Laser alignment of phenylsilane at 5 GW/cm²

Treat phenylsilane (SMILES [SiH3]c1ccccc1) as a rigid rotor with polarizabilities 18.93, 14.98 and 9.61 Å³ along its principal axes of inertia a, b and c (B3LYP/def2-SVPD), in a linearly polarized, nonresonant laser. With no angular momentum about the polarization, a state is a function of the polarization's direction n = (x, y, z) in that frame. In GHz, with L = −i n×∇ on the unit sphere, rounded rotational constants, a coupling of 0.3163 per Å³·GW/cm² and an isotropic shift dropped,

H = 5.33 L_x² + 1.48 L_y² + 1.17 L_z² − 14.7x² − 8.5y².

Ignoring nuclear spin, bound the ground level E, the distance δ to the lowest level that is odd under n → −n, and the alignment ⟨x²⟩. All claims are about this model, not about experiment.

Bounds, including derived ones, are rounded outwards (lower ones down, upper ones up). Percentages come from the printed numbers.

Write X = x², Y = y² and Z = z², so that X + Y + Z = 1. Since ‖(iL_x − w·yz)ψ‖² ≥ 0, L_x² ≥ w(Z − Y) − w²YZ for any real w, and cyclically for the other axes. The choices w = (−0.445, 2.3, −1.855) give

5.33 L_x² ≥ −2.37185(Z − Y) − 1.05547325YZ,
1.48 L_y² ≥ 3.404(X − Z) − 7.8292ZX,
1.17 L_z² ≥ −2.17035(Y − X) − 4.02599925XY,

so H ≥ U ≈ −9.1257X − 8.2985Y − 5.7759Z − 1.0555YZ − 7.8292ZX − 4.026XY. A quadratic on a triangle is lowest at a corner, or at a stationary point of an edge or of the inside. The corners give −9.1257, −8.2985 and −5.7759, and the stationary points −9.7664 at (0.714, 0, 0.286), −9.7611 at (0.603, 0.397, 0) and −9.7763 at (0.658, 0.181, 0.161). Hence E ≥ −9.777, where the potential alone gives −14.7.

The table shows what each square is worth, with the other w's optimized again. If the w's add to zero, U is the local energy of the exponential of a quadratic form, as in Barta's method. Slack is the distance to the best upper bound below, −9.16993951, relative to the zero-point energy 5.53.

choice | bound | slack
all three free | −9.777 | 11%
sum zero: (−0.445, 2.3, −1.855) | −9.777 | 11%
without 5.33 L_x² | −10.032 | 16%
without 1.48 L_y² | −11.23 | 37%
without 1.17 L_z² | −10.75 | 29%

Here the third free parameter gains almost nothing over Barta's form.

From above, |x|² has ⟨x²⟩ = 5/7 and energy 2.65·4/3 − 14.7·5/7 − 8.5/7, so E ≤ −8.180, too high by 18% of the zero-point energy. To converge, keep the spherical harmonics of one parity up to degree J (Ritz's upper bound), and among the rest replace the potential by −14.7. That lowers H and leaves only degree J + 2 coupled, while higher degrees lie above 1.17(J + 4)(J + 5) − 14.7.

J (even, odd) | E | odd level | δ | time
0, 1 | [−10.5, −7.7] | [−8.68, −7.86] | [−1.0, 2.7] | 10 ms
2, 3 | [−9.182, −9.124] | [−8.4145, −8.4064] | [0.709, 0.776] | 10 ms
4, 5 | [−9.16997, −9.16969] | [−8.413321, −8.413299] | [0.75636, 0.75668] | 10 ms
6, 7 | [−9.16993993, −9.16993951] | [−8.413318865, −8.413318844] | [0.756620, 0.756622] | 20 ms

This passes the three squares at J = 2. Without the laser δ would be 2.65, so it is now 0.29 of that. E is concave in the coefficient 14.7 of −x², with slope −⟨x²⟩. It is at least −9.11165 at 14.6 and −9.22846 at 14.8, and at most −9.16993 midway. So (−9.11165 + 9.16993)/0.1 ≤ ⟨x²⟩ ≤ (−9.16993 + 9.22846)/0.1, and the a axis of phenylsilane has 0.5828 ≤ ⟨x²⟩ ≤ 0.5853. The last Ritz state has means (0.584, 0.225, 0.191) for (X, Y, Z), uncertified.

Gaps and ratios use the printed bounds unless stated. Intermediate decimals and uncertified values are each rounded from full precision.